From DQ towards DQG, one inequality at a time: nitromethane (CH₃NO₂) with N–O1 at 1.5 Å, (8e, 7o)

The model geometry is Cs, with these bond lengths in Å: C–N 1.49; each N–O 1.21; C–H1, C–H3 1.09; C–H2 1.09. Angles: O1–N–C 117°, H2–C–N 107°, H1–C–N 108°. Dihedrals: H2–C–N–O1 −89°, H1–C–N–O1 30°, H3–C–N–O1 152°. From there N–O1 is set to 1.5 Å, the pieces moving rigidly. H is the Coulomb Hamiltonian of 8 electrons in the 7 natural orbitals of a singlet CASSCF/cc-pVDZ solution, with 12 inner orbitals kept full. This finite model is defined by its integrals in double precision, and its lower bounds say nothing about the continuum.

Orbitals (main atomic weights):
1: σ(C–H1); C 2p 46%, H1 1s 41%
2: π(N–O); N 2p 56%, O2 2p 28%
3: σ(N–O1); O1 2p 49%, N 2p 34%
4: nonbonding; O1 2p 61%, O2 2p 38%
5: π*(N–O); N 2p 42%, O2 2p 32%
6: σ*(N–O1); O1 2p 49%, N 2p 27%
7: σ*(C–H1); H1 1s 55%, C 2p 28%

The determinant Φ with occupations |2222000⟩ lies at −243.5901 hartree. E is H's lowest singlet eigenvalue, in millihartree (mEh) from there, and −E will be called the correlation energy. Starting from the DQ lower bound, how much does each short violated inequality of type G buy?

Energy bounds are rounded outwards (lower ones down, upper ones up). The gaps and percentages that follow come from the printed numbers.

⟨H⟩ is linear in the one- and two-electron density matrices (the moments), so its minimum under conditions that every state obeys is a lower bound, here certified in interval arithmetic. The minimizing moments are called the optimum. With annihilators a, occupations n = a†a and their total N, ⟨B†B⟩ ≥ 0 for any linear combination B of monomials aa (D), a†a† (Q) or a†a (G). The moments are spin-invariant, and obey the sum rules ⟨X(N − 8)⟩ = ⟨XS_z⟩ = 0 for X = 1 or a†a.

Full CI (490 singlet functions) gives a state Ψ with the leading weights |2222000⟩ 0.874, |2220200⟩ 0.053, |2211110⟩ 0.017, |2202020⟩ 0.015, |2112110⟩ 0.012, |2022200⟩ 0.0088 and occupations 1.983, 1.964, 1.929, 1.861, 0.173, 0.072, 0.017. Ψ proves E ≤ −152.27 and is numerically exact, so a lower bound's gap to that is its own slack. DQ gives E ≥ −510.2, a gap of 235% of the correlation energy, and DQG gives E ≥ −160.01 (5.1%, in 0.9 s). Each step below finds a few monomials that expose a violation in the last optimum, imposes the condition on all their combinations (a small block of its matrix), and minimizes again. Progress is given as a share of the way from DQ to DQG. Moments are uncertified, and those of the DQ optimum include the occupations 1.899, 1.884, 1.623, 1.676, 0.438, 0.377, 0.102.

Step 1. The optimum violates G on orbitals 6 [σ*(N–O1)] and 7 [σ*(C–H1)]. For B = a†₆↑a₇↓, B†B = (1−n₆↑)n₇↓ = n₇↓ − n₆↑n₇↓ has the mean 0.008 in Ψ, but −0.047 in that optimum. Then E ≥ −508.6, up by 1.6, and 0.5% of the way.

Step 2. The optimum violates G on orbitals 1 [σ(C–H1)], 3 [σ(N–O1)], 6 [σ*(N–O1)] and 7 [σ*(C–H1)]. Take B₁ = a†₆↑a₃↑, B₂ = a†₃↓a₆↓ and B₃ = a†₁↑a₇↑.
rounded mean of | Ψ | after step 1
B₁†B₁ = n₃↑(1−n₆↑) = n₃↑ − n₃↑n₆↑ | 0.963 | 0.811
B₂†B₂ = (1−n₃↓)n₆↓ = n₆↓ − n₃↓n₆↓ | 0.034 | 0.188
B₃†B₃ = (1−n₁↑)n₇↑ = n₇↑ − n₁↑n₇↑ | 0.009 | 0.050
B₁†B₂ = a†₃↑a₆↑a†₃↓a₆↓ = a†₃↑a†₃↓a₆↓a₆↑ | −0.129 | −0.322
B₁†B₃ = a†₃↑a₆↑a†₁↑a₇↑ = −a†₁↑a†₃↑a₇↑a₆↑ | 0.005 | 0.176
B₂†B₃ = a†₆↓a₃↓a†₁↑a₇↑ = −a†₁↑a†₆↓a₇↑a₃↓ | −0.002 | 0.095
For B = B₁ + 2B₂ − 2B₃, the last column gives ⟨B†B⟩ = 0.811 + 4×0.188 + 4×0.050 − 4×0.322 − 4×0.176 − 8×0.095 = −0.989, against 0.615 in Ψ. Then E ≥ −501.4, up by 7.2, and 2.5% of the way.

Step 3. The optimum violates G on orbitals 1 [σ(C–H1)], 3 [σ(N–O1)], 6 [σ*(N–O1)] and 7 [σ*(C–H1)]. Take B₁ = a†₆↓a₃↓, B₂ = a†₃↑a₆↑ and B₃ = a†₁↑a₇↑.
rounded mean of | Ψ | after step 2
B₁†B₁ = n₃↓(1−n₆↓) = n₃↓ − n₃↓n₆↓ | 0.963 | 0.816
B₂†B₂ = (1−n₃↑)n₆↑ = n₆↑ − n₃↑n₆↑ | 0.034 | 0.183
B₃†B₃ = (1−n₁↑)n₇↑ = n₇↑ − n₁↑n₇↑ | 0.009 | 0.041
B₁†B₂ = a†₃↓a₆↓a†₃↑a₆↑ = a†₃↑a†₃↓a₆↓a₆↑ | −0.129 | −0.323
B₁†B₃ = a†₃↓a₆↓a†₁↑a₇↑ = −a†₁↑a†₃↓a₇↑a₆↓ | 0.005 | 0.165
B₂†B₃ = a†₆↑a₃↑a†₁↑a₇↑ = −a†₁↑a†₆↑a₇↑a₃↑ | −0.002 | 0.053
For B = B₁ + 2B₂ − 2B₃, the last column gives ⟨B†B⟩ = 0.816 + 4×0.183 + 4×0.041 − 4×0.323 − 4×0.165 − 8×0.053 = −0.664, against 0.615 in Ψ. Then E ≥ −497.6, up by 3.8, and 3.6% of the way.

Step 4. The optimum violates G on orbitals 3 [σ(N–O1)], 4 [nonbonding], 5 [π*(N–O)] and 6 [σ*(N–O1)]. Take B₁ = a†₆↑a₃↑, B₂ = a†₆↓a₃↓ and B₃ = a†₄↑a₅↑.
rounded mean of | Ψ | after step 3
B₁†B₁ = n₃↑(1−n₆↑) = n₃↑ − n₃↑n₆↑ | 0.963 | 0.818
B₂†B₂ = n₃↓(1−n₆↓) = n₃↓ − n₃↓n₆↓ | 0.963 | 0.818
B₃†B₃ = (1−n₄↑)n₅↑ = n₅↑ − n₄↑n₅↑ | 0.068 | 0.161
B₁†B₂ = a†₃↑a₆↑a†₆↓a₃↓ = −a†₃↑a†₆↓a₆↑a₃↓ | 0.015 | 0.004
B₁†B₃ = a†₃↑a₆↑a†₄↑a₅↑ = −a†₃↑a†₄↑a₆↑a₅↑ | −0.051 | −0.322
B₂†B₃ = a†₃↓a₆↓a†₄↑a₅↑ = −a†₃↓a†₄↑a₆↓a₅↑ | −0.072 | −0.335
For B = B₁ + B₂ + 2B₃, the last column gives ⟨B†B⟩ = 0.818 + 0.818 + 4×0.161 + 2×0.004 − 4×0.322 − 4×0.335 = −0.340, against 1.736 in Ψ. Then E ≥ −493.9, up by 3.7, and 4.7% of the way.

Step 5. The optimum violates G on orbitals 3 [σ(N–O1)], 4 [nonbonding], 5 [π*(N–O)] and 6 [σ*(N–O1)]. Take B₁ = a†₅↑a₄↑, B₂ = a†₄↓a₅↓ and B₃ = a†₃↑a₆↑.
rounded mean of | Ψ | after step 4
B₁†B₁ = n₄↑(1−n₅↑) = n₄↑ − n₄↑n₅↑ | 0.913 | 0.755
B₂†B₂ = (1−n₄↓)n₅↓ = n₅↓ − n₄↓n₅↓ | 0.068 | 0.197
B₃†B₃ = (1−n₃↑)n₆↑ = n₆↑ − n₃↑n₆↑ | 0.034 | 0.173
B₁†B₂ = a†₄↑a₅↑a†₄↓a₅↓ = a†₄↑a†₄↓a₅↓a₅↑ | −0.223 | −0.303
B₁†B₃ = a†₄↑a₅↑a†₃↑a₆↑ = −a†₃↑a†₄↑a₆↑a₅↑ | −0.051 | −0.282
B₂†B₃ = a†₅↓a₄↓a†₃↑a₆↑ = −a†₃↑a†₅↓a₆↑a₄↓ | 0.017 | −0.041
For B = B₁ + B₂ + B₃, the last column gives ⟨B†B⟩ = 0.755 + 0.197 + 0.173 − 2×0.303 − 2×0.282 − 2×0.041 = −0.127, against 0.501 in Ψ. Then E ≥ −488.2, up by 5.7, and 6.3% of the way.

Step 6. The optimum violates G on orbitals 3 [σ(N–O1)], 4 [nonbonding], 5 [π*(N–O)] and 6 [σ*(N–O1)]. Take B₁ = a†₆↓a₃↓, B₂ = a†₄↑a₅↑ and B₃ = a†₃↑a₆↑.
rounded mean of | Ψ | after step 5
B₁†B₁ = n₃↓(1−n₆↓) = n₃↓ − n₃↓n₆↓ | 0.963 | 0.816
B₂†B₂ = (1−n₄↑)n₅↑ = n₅↑ − n₄↑n₅↑ | 0.068 | 0.195
B₃†B₃ = (1−n₃↑)n₆↑ = n₆↑ − n₃↑n₆↑ | 0.034 | 0.174
B₁†B₂ = a†₃↓a₆↓a†₄↑a₅↑ = −a†₃↓a†₄↑a₆↓a₅↑ | −0.072 | −0.308
B₁†B₃ = a†₃↓a₆↓a†₃↑a₆↑ = a†₃↑a†₃↓a₆↓a₆↑ | −0.129 | −0.301
B₂†B₃ = a†₅↑a₄↑a†₃↑a₆↑ = −a†₃↑a†₅↑a₆↑a₄↑ | 0.024 | −0.027
For B = B₁ + 2B₂ + 2B₃, the last column gives ⟨B†B⟩ = 0.816 + 4×0.195 + 4×0.174 − 4×0.308 − 4×0.301 − 8×0.027 = −0.360, against 0.759 in Ψ. Then E ≥ −482.9, up by 5.3, and 7.8% of the way.

Step 7. The optimum violates G on orbitals 3 [σ(N–O1)], 6 [σ*(N–O1)] and 7 [σ*(C–H1)]. Take B₁ = a†₃↑a₇↓ and B₂ = a†₆↑a₇↓.
rounded mean of | Ψ | after step 6
B₁†B₁ = (1−n₃↑)n₇↓ = n₇↓ − n₃↑n₇↓ | 0.000 | 0.004
B₂†B₂ = (1−n₆↑)n₇↓ = n₇↓ − n₆↑n₇↓ | 0.008 | 0.000
B₁†B₂ = −n₇↓a†₆↑a₃↑ | 0.000 | 0.031
In the last column B₂ has a mean square of about zero, which by Cauchy–Schwarz leaves no room for such a cross term. For B = B₁ − B₂, ⟨B†B⟩ = 0.004 + 0.000 − 2×0.031 = −0.058, against 0.008 in Ψ. Then E ≥ −482.2, up by 0.7, and 8.0% of the way.

Step 8. The optimum violates G on orbitals 1 [σ(C–H1)], 2 [π(N–O)], 3 [σ(N–O1)], 5 [π*(N–O)], 6 [σ*(N–O1)] and 7 [σ*(C–H1)]. Take B₁ = a†₆↓a₃↓, B₂ = a†₂↑a₅↑ and B₃ = a†₁↑a₇↑.
rounded mean of | Ψ | after step 7
B₁†B₁ = n₃↓(1−n₆↓) = n₃↓ − n₃↓n₆↓ | 0.963 | 0.809
B₂†B₂ = (1−n₂↑)n₅↑ = n₅↑ − n₂↑n₅↑ | 0.017 | 0.071
B₃†B₃ = (1−n₁↑)n₇↑ = n₇↑ − n₁↑n₇↑ | 0.009 | 0.048
B₁†B₂ = a†₃↓a₆↓a†₂↑a₅↑ = a†₂↑a†₃↓a₆↓a₅↑ | 0.061 | 0.237
B₁†B₃ = a†₃↓a₆↓a†₁↑a₇↑ = −a†₁↑a†₃↓a₇↑a₆↓ | 0.005 | 0.160
B₂†B₃ = a†₅↑a₂↑a†₁↑a₇↑ = −a†₁↑a†₅↑a₇↑a₂↑ | 0.001 | −0.021
For B = B₁ − 2B₂ − 2B₃, the last column gives ⟨B†B⟩ = 0.809 + 4×0.071 + 4×0.048 − 4×0.237 − 4×0.160 − 8×0.021 = −0.471, against 0.811 in Ψ. Then E ≥ −478.7, up by 3.5, and 9.0% of the way.

Step 9. The optimum violates G on orbitals 2 [π(N–O)], 5 [π*(N–O)] and 6 [σ*(N–O1)]. Take B₁ = a†₂↑a₆↓ and B₂ = a†₅↑a₆↓.
rounded mean of | Ψ | after step 8
B₁†B₁ = (1−n₂↑)n₆↓ = n₆↓ − n₂↑n₆↓ | 0.005 | 0.061
B₂†B₂ = (1−n₅↑)n₆↓ = n₆↓ − n₅↑n₆↓ | 0.021 | −0.003
B₁†B₂ = −n₆↓a†₅↑a₂↑ | 0.001 | 0.045
The last column's −0.003 for B₂ is already impossible, and the cross term makes it worse. For B = B₁ − B₂, ⟨B†B⟩ = 0.061 − 0.003 − 2×0.045 = −0.032, against 0.024 in Ψ. Then E ≥ −477.7, up by 1.0, and 9.3% of the way.

Step 10. The optimum violates G on orbitals 5 [π*(N–O)] and 7 [σ*(C–H1)]. For B = a†₅↑a₇↑, B†B = (1−n₅↑)n₇↑ = n₇↑ − n₅↑n₇↑ has the mean 0.008 in Ψ, but −0.027 in that optimum. Then E ≥ −476.1, up by 1.6, and 9.7% of the way.

Some later steps, taken in the same way:
step | type | the block's lowest eigenvalue | E ≥ | of the way | gap over −E
15 | G | −0.024 | −466.4 | 13% | 206%
20 | G | −0.026 | −459.8 | 14% | 202%
30 | G | −0.013 | −454.3 | 16% | 198%
40 | G | −0.014 | −451.7 | 17% | 197%

At step 10, withdrawing the block of step 1, 2, 3, 4, 5, 6, 7, 8, 9 or 10 would cost under 0.1, 7.0, 0.7, under 0.1, 10.9, 7.4, 1.4, 3.8, 1.7 or 1.6 mEh. After step 40, the whole matrix still has an eigenvalue of −0.82 in G.